Two-sided Dirac bounds for a muon bound to a uniformly charged O nucleus

In the continuum in three dimensions (ħ = c = 1, unit mass), the radial Dirac equations are G′ + κG/r = (1 + E − V)F and F′ − κF/r = (1 − E + V)G, with V = −0.0584(3 − r²/2.56)/3.2 for r < 1.6 and −0.0584/r beyond. This models a fixed nucleus with Z = 8, with rounded parameters and no other forces, and mc² is taken as 105.7 MeV. Bound the lowest level above −1 for κ = −1 (1s1/2) and κ = 1 (2p1/2). Errors are relative to the binding energy 1 − E.

Bounds are rounded outwards (lower ones down, upper ones up). Errors come from the printed numbers.

Eliminating F shows that Q = ∫[(G′ + κG/r)²/(1 + E − V) + (1 − E + V)G²] dr vanishes on an eigenfunction. Its denominator is positive for E > −1, as V ≤ 0. Completing the square with any guess y(r) for −F/G gives Q ≥ ∫(1 + y²)(L − E)G² dr, where L = V + (1 − y² + y′ − 2κy/r)/(1 + y²). So E ≥ inf L. Since Q falls as E rises, any G with Q < 0 at a trial energy under 1 puts a level below it (Talman's minimax). Averages are taken in G². From a simple start, and with coefficients from convex optimization, each step adds the term that does best and can be rounded and proved in interval arithmetic, with near ties going to the shorter formula. A few of the others, picked by rank, are compared with it, using unrounded and uncertified optima. The tables give L at a few radii, the lower bound's error, and the time to round and prove it. Errors are measured from the middle of a validated node count's interval.

Take κ = −1 (1s1/2). As V ≥ −0.0584/r, E ≥ √(1 − 0.0584²) ≥ 0.998293 (0.64%).
1. With y = 0.02923, y′ + 2y/r = 0.05846/r and L ≥ 0.998292, tightest at r = ∞.
A node count gives 0.998303853 < E < 0.998303854.
step | L(4) | L(11) | L(23) | L(41) | L(70) | error | time
1 | 0.998295 | 0.998294 | 0.998293 | 0.998293 | 0.998293 | 0.70% | 10 ms
G = r e^(−0.058r) has ⟨V⟩ ≈ −0.0033763928 and ⟨0.058²/(1.9983042 − V)⟩ ≈ 0.0016805918, whose sum is below −0.0016958, so E ≤ 0.9983042 (0.020%). G = r^1.02 e^(−0.0591r) has ⟨V⟩ ≈ −0.0033738957 and ⟨(0.02/r − 0.0591)²/(1.99830403 − V)⟩ ≈ 0.0016779204, whose sum is below −0.00169597, so E ≤ 0.99830403 (0.010%). The Schrödinger equation gives about 0.99830520, rest mass included, which these bounds exclude even without the node count.

Take κ = 1 (2p1/2).
1. With y = −1.46/r + 0.0143, y′ − 2y/r = 4.38/r² − 0.0286/r and L ≥ 0.9995649, tightest at r ≈ 67.
2. Adding r/(25 + r²) removes 98% of the error. That gain would be 95% as large with 1/(5 + r). With y = −1.46/r + 0.014596 − 0.03786r/(25 + r²), y′ − 2y/r = 4.38/r² − 0.029192/r + 0.03786(25 + 3r²)/(25 + r²)² and L ≥ 0.99957306, tightest at r ≈ 77.
3. Adding r/√(400 + r²) removes 66% of the error. That gain would be 91% as large with r e^(−0.1r). With y = −1.4603/r + 0.01485 − 0.03929r/(25 + r²) − 0.0002408r/√(400 + r²), y′ − 2y/r = 4.3809/r² − 0.0297/r + 0.03929(25 + 3r²)/(25 + r²)² + 0.0004816(200 + r²)/(400 + r²)^(3/2) and L ≥ 0.999573169, tightest at r ≈ 22 and 94.
A node count gives 0.9995732259 < E < 0.9995732260.
step | L(20) | L(48) | L(80) | L(120) | L(200) | error | time
1 | 0.9996996 | 0.9995688 | 0.9995657 | 0.9995701 | 0.9995765 | 2.0% | 50 ms
2 | 0.99957351 | 0.99957323 | 0.99957306 | 0.99957316 | 0.99957337 | 0.039% | 0.2 s
3 | 0.999573176 | 0.999573173 | 0.999573170 | 0.999573170 | 0.999573180 | 0.013% | 0.4 s
G = r² e^(−0.029r) has ⟨V⟩ ≈ −0.00084679979 and ⟨(3/r − 0.029)²/(1.999573258 − V)⟩ ≈ 0.00042005749, whose sum is below −0.000426742, so E ≤ 0.999573258 (0.0075%).

Without the node counts, the best bounds above put E(1) − E(−1) between 0.1341 and 0.1354 MeV.